Quenched free energy of a disordered hard-core gas on a ladder

No two neighbouring sites of an infinite two-leg ladder may both be occupied. A step adds a rung, with weight u for a particle on the first leg, v for one on the second, or w if it is empty. Steps are independently of type A with (v, w) = (2, 3) or B with (v, w) = (3, 6), with probabilities 2/3 and 1/3, and u = 1 throughout. Bound γ = lim ⟨ln Z⟩/N = −βf per step.

Bounds are rounded outwards (lower ones down, upper ones up), as are the least and greatest ratios below. Gaps come from the printed numbers.

The state is the last rung, 00, 10 or 01. From the old state (row) to the new (column), the transfer matrices are A = [3 1 2; 3 0 2; 3 1 0] and B = [6 1 3; 6 0 3; 6 1 0].

By Jensen, averaging Z itself bounds γ from above: (2/3)A + (1/3)B = [12 3 7; 12 0 7; 12 3 0]/3 has the characteristic polynomial 3λ³ − 12λ² − 47λ − 28 and top eigenvalue 6.5916, so γ ≤ 1.8858. Multiplying each type's matrix by some c > 0 only adds ⟨ln c⟩ to γ, but can improve this annealed bound (Morita). Annealing shifts the types' frequencies to 0.536 and 0.464, and c = (5, 3) counters that. It gives [48 13 29; 48 0 29; 48 13 0]/3, with eigenvalue 26.8378, and subtracting (2/3) ln 5 + (1/3) ln 3 leaves γ ≤ 1.8507. Such weights on runs of 2, 3 and 4 steps give 1.8504705, 1.8504705 and 1.8504705. From below, ln Z is convex in the entries' logarithms, so each entry may be replaced by its geometric mean: [3.780 1 2.289; 3.780 0 2.289; 3.780 1 0] has eigenvalue 6.3241, and γ ≥ 1.8443.

End the product of matrices with the column e = (3, 2, 2), which doesn't change γ. A step M after the k steps W multiplies Z by a weighted mean of the ratios of WMe's components to We's, whatever came earlier. So the mean logarithms of the least and greatest ratio bound γ.
k = 0: Ae = (15, 13, 11): 5 to 13/2; Be = (26, 24, 20): 26/3 to 12. So (2/3) ln 5 + (1/3) ln(26/3) ≤ γ ≤ (2/3) ln(13/2) + (1/3) ln 12, or 1.792 ≤ γ ≤ 2.077.
k = 1: AAe = (80, 67, 58): 67/13 to 16/3; ABe = (142, 118, 102): 118/13 to 142/15; BAe = (136, 123, 103): 41/8 to 68/13; BBe = (240, 216, 180): 9 to 120/13. So (4/9) ln(67/13) + (2/9) ln(118/13) + (2/9) ln(41/8) + (1/9) ln 9 ≤ γ ≤ (4/9) ln(16/3) + (2/9) ln(142/15) + (2/9) ln(68/13) + (1/9) ln(120/13), or 1.826 ≤ γ ≤ 1.859.
k = 2: AAAe = (423, 356, 307): 423/80 to 356/67; AABe = (748, 630, 544): 187/20 to 630/67; ABAe = (737, 614, 531): 737/142 to 177/34; ABBe = (1296, 1080, 936): 648/71 to 156/17; BAAe = (721, 654, 547): 721/136 to 218/41; BABe = (1276, 1158, 970): 319/34 to 970/103; BBAe = (1248, 1125, 939): 26/5 to 313/60; BBBe = (2196, 1980, 1656): 183/20 to 46/5. So 1.8494 ≤ γ ≤ 1.8538.
k = 3: AAAAe = (2239, 1883, 1625): 5.289 to 5.294; AAABe = (3962, 3332, 2874): 833/89 to 9.367; AABAe = (3887, 3273, 2825): 5.193 to 5.197; AABBe = (6840, 5760, 4968): 621/68 to 9.145; ABAAe = (3911, 3257, 2817): 5.304 to 5.307; ABABe = (6926, 5768, 4986): 554/59 to 9.398; ABBAe = (6747, 5622, 4869): 541/104 to 5.207; ABBBe = (11880, 9900, 8568): 119/13 to 55/6; BAAAe = (3815, 3459, 2894): 5.288 to 545/103; BAABe = (6750, 6120, 5118): 9.356 to 9.362; BABAe = (6629, 6015, 5036): 5.191 to 5.196; BABBe = (11664, 10584, 8856): 9.129 to 9.142; BBAAe = (6621, 5967, 4980): 5.303 to 5.306; BBABe = (11724, 10566, 8814): 9.386 to 977/104; BBBAe = (11430, 10305, 8613): 957/184 to 635/122; BBBBe = (20124, 18144, 15156): 421/46 to 559/61. The unrounded ratios give 1.84992 ≤ γ ≤ 1.85064.

Gaps are relative to the plain annealed bound's excess over the last row's midpoint, 0.0353.
k | sequences | γ ≥ | γ ≤ | gap | time
3 | 16 | 1.84992 | 1.85064 | 2.0% | <0.01 s
4 | 32 | 1.85042 | 1.85059 | 0.48% | <0.01 s
5 | 64 | 1.850441 | 1.850485 | 0.12% | <0.01 s
6 | 128 | 1.850466 | 1.850479 | 0.037% | <0.01 s
7 | 256 | 1.8504683 | 1.8504718 | 0.0099% | <0.01 s
8 | 512 | 1.85047005 | 1.85047101 | 0.0027% | <0.01 s

The periodic chain ABA = [159 48 82; 132 39 70; 117 36 54] grows at 1.8510 per step, above γ. Long pure stretches, with eigenvalues 5.2926 and 9.1616, give 1.8492, below γ.